The order of 2 forms of ClHP⁺, by two-sided energy bounds

A. HPCl⁺ lies in the yz plane, with z pointing from P to Cl and H on the +y side. It has P–H = 1.44 Å, P–Cl = 1.96 Å and ∠HPCl = 97°. Its state is the lowest ¹A′ in Cs, from 9a′² 10a′² 11a′² 12a′² 3a″² 13a′².
B. HPCl⁺ lies in the yz plane, with z pointing from P to Cl and H on the +y side. It has P–H = 1.45 Å, P–Cl = 1.97 Å and ∠HPCl = 114°. Its state is the lowest ³A″ in Cs, from 9a′² 10a′² 11a′² 3a″² 12a′² 13a′¹ 4a″¹.

At each geometry Ĥ is the Coulomb Hamiltonian of 12 electrons (20 more are frozen) in 9 orbitals: the highest occupied orbitals of restricted Hartree–Fock in cc-pVTZ, and the virtual combinations that complete the STO-3G space by largest overlap. Its rounded integrals define a finite-basis problem, not the continuum one. Bound the energy differences, in mEh, from k Lanczos steps on each Hartree–Fock (HF) determinant. Bounds are rounded outwards. Widths are taken from the printed bounds; other table entries, intermediate steps and diagnostics use unrounded values.

As exceptions, Ritz differences, bounds on differences and percentages based on them come from bounds that are already rounded. The percentage after “at least” is rounded down.

Count each spectrum from its own HF energy (−800.527 Eh for A), so that the first Lanczos element is a₁ = 0. Later diagonal elements are a_k, and off-diagonal ones b_k. β is the second level rounded down, proved by an untimed Cholesky factorization of the whole matrix with its lowest state lifted. Percentages are the largest uncertified weights of excitations.
form | HF energy | states | second level | β | largest part of b₁² | b₁ | a₂ | b₂
A | 0 | 1316 | 80% 3a″ → 4a″ | 182 | 8.4% 11a′ 3a″ → 4a″ 14a′ | 255.74 | 1333.42 | 590.02
B | 32.12064 | 1722 | 85% 12a′ → 13a′ | 109 | 8.4% 10a′² → 15a′² | 215.63 | 1350.74 | 525.64

The lowest Ritz value U is an upper bound, and Temple's U − σ²/(β − U) a lower one. Lehmann's, the best from the same moments, is the lowest level after adding the diagonal element that makes β an eigenvalue. Take k = 2. For A, U = 1333.42/2 − √(1333.42²/4 + 255.74²) ≈ −47.37, with the residual σ = 590.02×47.37/√(255.74² + 47.37²) = 107.46, so Temple gives −47.37 − 107.46²/229.37 ≈ −97.8. Lehmann's extra element is 182 + 590.02²/(1333.42 − 182 + 255.74²/182) = 412.4, which gives −89.7. For B, U = 1350.74/2 − √(1350.74²/4 + 215.63²) ≈ −33.59, with the residual σ = 525.64×33.59/√(215.63² + 33.59²) = 80.91, so Temple gives −33.59 − 80.91²/142.59 ≈ −80. Lehmann's extra element is 109 + 525.64²/(1350.74 − 109 + 215.63²/109) = 274.6, which gives −73.7.

To enclose the difference between B and A (uncertified, 49.44), start from that of the HF energies, add a bound on the first one's correlation energy, and subtract the opposite bound on the second's. The correlation energies shown use Lehmann's bound:
k | ms | correlation, A | correlation, B | Ritz difference (no bound) | Temple | Lehmann | width/difference
1 | 4 | [−359.4, 0] | [−426.6, 0] | 32.1 | [−394.5, 391.6] | [−394.5, 391.6] | 16
2 | 8 | [−89.7, −47.3] | [−73.7, −33.5] | 45.9 | [−0.1, 96.5] | [5.7, 88.4] | 1.7
3 | 13 | [−64.1, −53.4] | [−47.1, −37.3] | 48.22 | [34.9, 63.4] | [38.4, 59.0] | 0.42
4 | 18 | [−59.0, −55.1] | [−42.0, −38.3] | 48.92 | [42.6, 55.9] | [45.2, 52.9] | 0.16
6 | 28 | [−57.20, −56.21] | [−39.99, −39.02] | 49.31 | [46.58, 52.36] | [48.34, 50.31] | 0.040
8 | 37 | [−56.93, −56.64] | [−39.65, −39.30] | 49.46 | [48.03, 50.56] | [49.11, 49.76] | 0.013
10 | 45 | [−56.863, −56.800] | [−39.56, −39.43] | 49.49 | [48.830, 49.728] | [49.360, 49.554] | 0.0039
12 | 53 | [−56.849, −56.834] | [−39.534, −39.495] | 49.46 | [49.273, 49.520] | [49.420, 49.475] | 0.0011

Against the uncertified −56.84 and −39.52, the printed upper bounds at k = 4 are off by 1.74 and 1.22, which cancel to 0.52 in their difference. In the enclosure they add, along with Lehmann's 2.16 and 2.48, to 7.6 before its own rounding. The first row to prove that B lies above A is k = 2. Correlation within this space raises the difference by at least 53%.

form | largest weights (uncertified) | correlation, k = 12 | above A | kJ/mol | CCSD(T), kJ/mol
A | 94% RHF | [−56.849, −56.834] | 0 | 0 | 0
B | 96% ROHF | [−39.534, −39.495] | [49.420, 49.475] | [129.75, 129.90] | 141.7

No other symmetry of the same spin in this space falls below these bounds. The last column, uncertified, correlates the valence electrons in all of cc-pVTZ. It puts B 9.1% above the middle of its interval, an effect of the small space that the bounds do not cover.